Confining the equilibrium size of ¹A₁ in two electrons on four charges 1/2 (T shape)

Two electrons move in the continuum around fixed point charges: X(2), X(3) and X(4) are each a distance R from X(1), with X(2) and X(3) opposite and X(4) at right angles to them. In atomic units Ĥ = h₁ + h₂ + 1/r₁₂ + C/R, with h = −∇²/2 − (1/2)/r_X(1) − (1/2)/r_X(2) − (1/2)/r_X(3) − (1/2)/r_X(4). Here C/R is the centres' exact repulsion, so C is 3·(1/4)/1 + 2·(1/4)/1.414 + (1/4)/2 ≈ 1.229. The point group is C2v, with X(1) at (0, 0, −0.25)R, X(2) at (0, 1.00, −0.25)R, X(3) at (0, −1.00, −0.25)R and X(4) at (0, 0, 0.75)R. E(R) is the lowest level in ¹A₁ (totally symmetric). Where is its minimum, with the shape held fixed?

Bounds are rounded outwards (lower ones down, upper ones up), C is rounded down in the bound for small R, and each chord's constant term comes from its rounded slope. Gaps and percentages come from the printed numbers, and the gaps are rounded up.

At each size, h is replaced by certified lower bounds on its levels, and 1/r₁₂ by the smaller (Q r₁₂ Q)⁻¹ on a set Q of orbital pairs. That is Bazley's lower bound on E, and it also gives a ρ below the next level. A normalized ψ of K correlated Gaussians gives the upper bound λ, with residual r = (Ĥ − λ)ψ. For a shift c that makes Ĥ + c positive, (Ĥ − E)(Ĥ − ρ)/(Ĥ + c) ≥ 0. This weighted form of Temple's inequality puts E within the gap μ(ρ + c)/(ρ − λ) of λ, for a certified μ ≥ ⟨r|(Ĥ + c)⁻¹|r⟩, rounded up far enough to cover the rounding of λ. An uncertified scan with a small basis locates the well and guides the choice of sizes. At R = 1.66, where ρ = −0.312 and c = 1.87:

K | λ | weighted gap
8 | −0.5717 | 0.00825·1.558/0.2597 ≤ 0.0495
16 | −0.5743 | 0.00193·1.558/0.2623 ≤ 0.0115
32 | −0.57500 | 0.000388·1.558/0.26300 ≤ 0.00230
64 | −0.575125 | 5.27×10⁻⁵·1.558/0.263125 ≤ 0.000313
128 | −0.5751425 | 6.34×10⁻⁶·1.558/0.2631425 ≤ 0.0000376
256 | −0.57514450 | 7.73×10⁻⁷·1.558/0.26314450 ≤ 0.00000458

The well's lowest upper bound is U = −0.57514450, at R = 1.66. Other sizes, each with its own c, can do with fewer Gaussians where they lie well above that:

R | Bazley | ρ | K | λ | weighted gap | best lower bound L | seconds
0.6 | −0.0730 | 0.440 | 8 | −0.0452 | 0.00971·3.293/0.4852 ≤ 0.0660 | −0.0730 | 5.2
1.2 | −0.5553 | −0.206 | 32 | −0.53961 | 0.000313·1.921/0.33361 ≤ 0.00181 | −0.54142 | 6.1
1.53 | −0.5859 | −0.293 | 128 | −0.5732873 | 5.83×10⁻⁶·1.635/0.2802873 ≤ 0.0000341 | −0.5733214 | 19
1.625 | −0.5867 | −0.307 | 256 | −0.57504009 | 9.43×10⁻⁷·1.567/0.26804009 ≤ 0.00000552 | −0.57504561 | 61
1.647 | −0.5870 | −0.311 | 256 | −0.57513583 | 1.08×10⁻⁶·1.554/0.26413583 ≤ 0.00000636 | −0.57514219 | 51
1.66 | −0.5867 | −0.312 | 256 | −0.57514450 | 7.73×10⁻⁷·1.558/0.26314450 ≤ 0.00000458 | −0.57514908 | 62
1.667 | −0.5866 | −0.314 | 256 | −0.57513493 | 7.64×10⁻⁷·1.54/0.26113493 ≤ 0.00000451 | −0.57513944 | 62
1.695 | −0.5862 | −0.316 | 256 | −0.57500187 | 8.14×10⁻⁷·1.53/0.25900187 ≤ 0.00000481 | −0.57500668 | 66
1.83 | −0.5826 | −0.330 | 128 | −0.5725479 | 6.55×10⁻⁶·1.449/0.2425479 ≤ 0.0000392 | −0.5725871 | 24
2.5 | −0.5452 | −0.357 | 32 | −0.53854 | 0.000472·1.182/0.18154 ≤ 0.00308 | −0.54162 | 8.3
5.5 | −0.3927 | −0.341 | 8 | −0.3846 | 0.0104·0.676/0.0436 ≤ 0.1613 | −0.3927 | 7.3
12 | −0.2947 | −0.294 | 8 | −0.2916 | no bound | −0.2947 | 6.1

Scaling lengths by R turns R²Ĥ into a kinetic energy plus R times a fixed potential, so R²E is concave and lies above its chords. Between sizes a and b, R²(E − U) is therefore at least its own chord less |U|(R − a)(b − R). Give each size with L > U the reach w = R√((L − U)/|U|), rounded down. By Cauchy–Schwarz, E stays above U between two sizes whose reaches add up to more than the step between them:

R | L − U | w | w + next w, against the step
0.6 | 0.50214450 | 0.56 | 0.85 > 0.6
1.2 | 0.03372450 | 0.29 | 0.3761 > 0.33
1.53 | 0.00182310 | 0.0861 | 0.1074 > 0.095
1.625 | 0.00009889 | 0.0213 | 0.0246 > 0.022
1.647 | 0.00000231 | 0.0033 | —
1.66 | −0.00000458 | no reach | —
1.667 | 0.00000506 | 0.00494 | 0.03114 > 0.028
1.695 | 0.00013782 | 0.0262 | 0.1482 > 0.135
1.83 | 0.00255740 | 0.122 | 0.725 > 0.67
2.5 | 0.03352450 | 0.603 | 3.693 > 3
5.5 | 0.18244450 | 3.09 | 11.46 > 6.5
12 | 0.28044450 | 8.37 | —

For small R, uniting the centres and dropping the electrons' repulsion (1s², charge 2) gives E ≥ −4 + 1.2285/R, which is at least 0.09 up to R = 0.3. Its reach there is 0.322, and 0.882 > 0.3 joins it to R = 0.6. For large R, the lowest level of h is above −0.2510 at R = 12 and never falls on stretching (Lieb and Simon), so from there on E ≥ −0.5020 > U. Over all R, then, E is lowest between R = 1.647 and 1.667 (±0.60%). The chords there, rounded down to R²E ≥ 1.57485565 − 1.90345570R and 1.58521135 − 1.90969407R, keep E above −0.5751549 and −0.5751491, so that minimum is in [−0.5751549, −0.57514450]. The minimum is between 0.32514450 and 0.3251549 below separated centres with one 1s electron on a charge 1/2 and one 1s electron on another charge 1/2 (−1/8 − 1/8 = −0.25), a depth known to ±0.0016%. Other ways of breaking up, or of changing shape, may lie lower. Bazley's bounds alone first exceed U at R = 1.2 and 2.5, going outwards.